CH₃⁸⁺ as an irregular planar cluster: a lower bound from the local energy of a combination of Slater functions

An electron moves around these fixed nuclei, with positions (x, y, z) in bohr:
  1: charge 6 at (0, 0, 0)
  2: charge 1 at (−0.19, −0.12, 0)
  3: charge 1 at (0.07, −0.19, 0)
  4: charge 1 at (0.21, −0.09, 0)
E is the ground-state energy. In atomic units, without the constant repulsion between the nuclei, H = −∇²/2 + V, where V is the sum over the nuclei of −(charge)/(distance from the nucleus). Write Δ for ∇².
A variational calculation with many Gaussians gives E ≈ −30.108 (computed). The task is to prove a lower bound without a basis set.

Terms that are alike share a coefficient, and are written as sums:
  Σ is over all the nuclei
  Σ_A is over nucleus 1
  Σ_B is over nucleus 2
  Σ_K is over the pair (3, 4), 0.17 apart
  Σ_L is over the pair (1, 2), 0.22 apart
  Σ_M is over the pair (1, 3), 0.20 apart
  Σ_N is over the pair (1, 4), 0.23 apart
  Σ_O is over the pair (2, 3), 0.27 apart
Inside a sum, a is the electron's distance from the first nucleus and b from the second. So |∇a| = 1 and Δa = 2/a, and c = ∇a·∇b is the cosine of the angle between the directions to the two nuclei. Also r² = x² + y² + z².

For a positive function P, which may have cusps but no kink across a surface, the local energy of φ = P is
  W = Hφ/φ = V − ΔP/(2P).
For any state ψ, integration by parts gives ⟨ψ|H − W|ψ⟩ = ∫|∇ψ − ψ∇φ/φ|²/2 ≥ 0, so E ≥ inf W (Barta's inequality). If P is a linear combination of fixed functions, W ≥ a given bound is one linear constraint on the coefficients for each point, so the best bound comes from linear programs, and needs no integrals. Only a few constraints are active. Adding a multiple of f to P changes W at the rate ((V − W)f − Δf/2)/P. The sum of these rates, weighted by the active constraints' Lagrange multipliers, is the rate at which the best bound starts to change, so it gives the coefficient's sign. The exception is an f that outgrows P far away, as a negative coefficient would then make P negative. Limits are for ε → 0⁺. Where W diverges, the constraint is that its leading coefficient is not negative, and the rates are those of that coefficient. The rates use the printed coefficients. Multipliers and optimized values are only computed. The multipliers add up to 1, apart from those where W diverges, and negligible ones are left out. “Proved” means that P > 0 and W ≥ the bound were verified for all configurations by interval arithmetic on boxes, with 1/r as a coordinate far away, and with each pole bounded through its coefficient. Proved bounds are rounded down, and the gaps and their percentages come from the bounds and E as printed.

Far away, W tends to −k²/2 if P falls off as exp(−kr), so the bound can only approach E if k ≤ √(−2E) ≈ 7.76. Start with equal orbitals on all the nuclei, P = Σ(exp(−7.3a)). At a nucleus, W has a pole with coefficient 7.3/P minus the charge. For one nucleus of each kind:
  nucleus 1: P ≈ 1.611, coefficient −1.469
  nucleus 2: P ≈ 1.387, coefficient 4.263
  nucleus 3: P ≈ 1.653, coefficient 3.416
  nucleus 4: P ≈ 1.527, coefficient 3.781
A negative pole leaves W unbounded below, so this gives no bound.

Each new term comes from a scan of simple ones, with exponents and constants sized from the variational calculation. Every candidate in turn is added, with all the coefficients roughly optimized, and is set aside if that fails or makes them very large. One of the rest is picked by how close its bound comes to the computed E, with a penalty for a long formula. The other candidates shown are sampled afterwards, favouring those that gain, but leaving out any that beat it or nearly tie. Pairs of the candidates shown are tried too, though some may be skipped. A pair is kept only if it looks clearly better than those tried that include the term picked and have no tiny coefficient. The search also tries dropping a term that it added earlier. These tries are reported only when they are adopted.

Round 1. About 180 candidates are tried for a term βf, including these:
  f = Σ_N(exp(−7.3a)/(0.5 + b)), Δf = Σ_N((−14.6/(a(0.5 + b)) + 53.29/(0.5 + b) − 2/(b(0.5 + b)²) + 14.6c/(0.5 + b)² + 2/(0.5 + b)³) exp(−7.3a)).
  f = Σ_M(exp(−7.3a)/(0.5 + b)), Δf = Σ_M((−14.6/(a(0.5 + b)) + 53.29/(0.5 + b) − 2/(b(0.5 + b)²) + 14.6c/(0.5 + b)² + 2/(0.5 + b)³) exp(−7.3a)).
  f = Σ_L((b² − a²) exp(−10b)), Δf = Σ_L((20a²/b − 60b − 100a² + 40ac + 100b²) exp(−10b)).
  f = Σ_L(b exp(−7.3a)), Δf = Σ_L((2/b − 14.6b/a + 53.29b − 14.6c) exp(−7.3a)). It outgrows P far away, so β ≥ 0.
  f = Σ_M(exp(−7.3a − 3.65b)), Δf = Σ_M((−14.6/a − 7.3/b + 13.3225(5 + 4c)) exp(−7.3a − 3.65b)).
With all the coefficients optimized again:
  f | best β | bound
  Σ_N(exp(−7.3a)/(0.5 + b)) | 5.9 | −38
  Σ_M(exp(−7.3a)/(0.5 + b)) | 6.0 | −36
  Σ_L((b² − a²) exp(−10b)) | −74 | −133
  Σ_L(b exp(−7.3a)) | 8.1 | −78
  Σ_M(exp(−7.3a − 3.65b)) | 6.1 | −45
Keep Σ_M(exp(−7.3a)/(0.5 + b)), so that P = Σ(exp(−7.3a)) + β Σ_M(exp(−7.3a)/(0.5 + b)).
With β = 6, E ≥ −35.7 is proved, which leaves a gap of 5.6 to the computed E.
At the optimum, the active constraint is:
  (1) (−0.16, 0.04, 0), 0.16 from nuclei 1 and 2: multiplier 1

Round 2. About 180 candidates are tried for a term γf, including these:
  f = Σ_M(exp(−7.3a)/(0.2 + b)), Δf = Σ_M((−14.6/(a(0.2 + b)) + 53.29/(0.2 + b) − 2/(b(0.2 + b)²) + 14.6c/(0.2 + b)² + 2/(0.2 + b)³) exp(−7.3a)).
  f = Σ_A(a exp(−7.3a)), Δf = Σ_A((2/a − 29.2 + 53.29a) exp(−7.3a)). It outgrows P far away, so γ ≥ 0.
  f = Σ_O((b² − a²) exp(−10b)), Δf = Σ_O((20a²/b − 60b − 100a² + 40ac + 100b²) exp(−10b)).
  f = Σ_K(exp(−7.3a)/(0.5 + b)), Δf = Σ_K((−14.6/(a(0.5 + b)) + 53.29/(0.5 + b) − 2/(b(0.5 + b)²) + 14.6c/(0.5 + b)² + 2/(0.5 + b)³) exp(−7.3a)).
  f = Σ_L((a + b)² exp(−3.65a − 3.65b)), Δf = Σ_L((4(a + b)/a − 7.3(a + b)²/a + 4(a + b)/b − 7.3(a + b)²/b + 4(1 + c) − 29.2(1 + c)(a + b) + 26.645(1 + c)(a + b)²) exp(−3.65a − 3.65b)). It outgrows P far away, so γ ≥ 0.
  f = Σ_M(b² exp(−7.3a)), Δf = Σ_M((6 − 14.6b²/a + 53.29b² − 29.2bc) exp(−7.3a)). It outgrows P far away, so γ ≥ 0.
  f = Σ_L(exp(−3.65a − 7.3b)), Δf = Σ_L((−7.3/a − 14.6/b + 13.3225(5 + 4c)) exp(−3.65a − 7.3b)).
With all the coefficients optimized again:
  f | rate at (1) | best γ | bound
  Σ_M(exp(−7.3a)/(0.2 + b)) | −0.89 | −1.9 | −33.8
  Σ_A(a exp(−7.3a)) | 0.21 | 10 | −35.1
  Σ_O((b² − a²) exp(−10b)) | 0.028 | 4.8 | −35.5
  Σ_K(exp(−7.3a)/(0.5 + b)) | −0.80 | −0.57 | −35.1
  Σ_L((a + b)² exp(−3.65a − 3.65b)) | −0.32 | no gain (meaning under about 1% of what is left to gain)
  Σ_M(b² exp(−7.3a)) | 0.16 | 4.0 | −35.3
  Σ_L(exp(−3.65a − 7.3b)) | 1.1 | 0.62 | −35.4
Keep Σ_M(exp(−7.3a)/(0.2 + b)), so that P = Σ(exp(−7.3a)) + β Σ_M(exp(−7.3a)/(0.5 + b)) + γ Σ_M(exp(−7.3a)/(0.2 + b)).
With γ = −2 and β = 8.7, E ≥ −33.9 is proved, which leaves a gap of 3.8.
At the optimum, the active constraints are:
  (1) (−0.16, 0.06, 0), 0.17 from nucleus 1: multiplier 0.95
  (2) (0.05, −0.14, 0), 0.054 from nucleus 3: multiplier 0.05

Round 3. About 180 candidates are tried for a term δf, including these:
  f = Σ_A(a exp(−10a)), Δf = Σ_A((2/a − 40 + 100a) exp(−10a)).
  f = Σ_B(a³ exp(−7.3a)), Δf = Σ_B((12a − 58.4a² + 53.29a³) exp(−7.3a)). It outgrows P far away, so δ ≥ 0.
  f = Σ_K(ab exp(−10a − 10b)), Δf = Σ_K((2a/b + 2b/a − 20a(2 + c) − 20b(2 + c) + 2c + 200ab(1 + c)) exp(−10a − 10b)).
  f = Σ_M(exp(−7.3a − 3.65b)).
  f = Σ_M((a − b) exp(−7.3a)), Δf = Σ_M((2/a − 14.6(a − b)/a − 2/b + 14.6(c − 1) + 53.29(a − b)) exp(−7.3a)).
  f = Σ_B(exp(−7.3a)), Δf = Σ_B((53.29 − 14.6/a) exp(−7.3a)).
With all the coefficients optimized again:
  f | rates at (1), (2) | weighted sum | best δ | bound
  Σ_A(a exp(−10a)) | 0.24, 0.030 | 0.23 | 6.4 | −32.6
  Σ_B(a³ exp(−7.3a)) | −0.036, −0.026 | −0.036 | no gain
  Σ_K(ab exp(−10a − 10b)) | −0.0021, −0.0054 | −0.0023 | −84 | −33.6
  Σ_M(exp(−7.3a − 3.65b)) | −0.51, 5.0 | −0.23 | −3.2 | −33.3
  Σ_M((a − b) exp(−7.3a)) | −0.31, 2.1 | −0.19 | −0.81 | −33.7
  Σ_B(exp(−7.3a)) | 0.11, −1.3 | 0.040 | no gain
Keep Σ_A(a exp(−10a)), so that P = Σ(exp(−7.3a)) + β Σ_M(exp(−7.3a)/(0.5 + b)) + γ Σ_M(exp(−7.3a)/(0.2 + b)) + δ Σ_A(a exp(−10a)).
With δ = 6.4, γ = −1.8 and β = 8, E ≥ −32.7 is proved, which leaves a gap of 2.6.

So far, P = Σ(exp(−7.3a)) + 8 Σ_M(exp(−7.3a)/(0.5 + b)) − 1.8 Σ_M(exp(−7.3a)/(0.2 + b)) + 6.4 Σ_A(a exp(−10a))
gives E ≥ −32.7. The gap is 8.6% of the binding energy, −E.

The search went further, and tried other values of k. Those steps are left out, as each gained little or was not proved, but they did lead to a better bound. The best one proved is E ≥ −32.09, which leaves a gap of 2.0, and comes from
  P = Σ(exp(−7.3a)) + 9.8 Σ_M(exp(−7.3a)/(0.5 + b)) − 2.1 Σ_M(exp(−7.3a)/(0.2 + b)) + 12 Σ_A(a exp(−10a)) + 3 Σ_N(b² exp(−7.3a)) − 5 Σ_A(a exp(−20a)).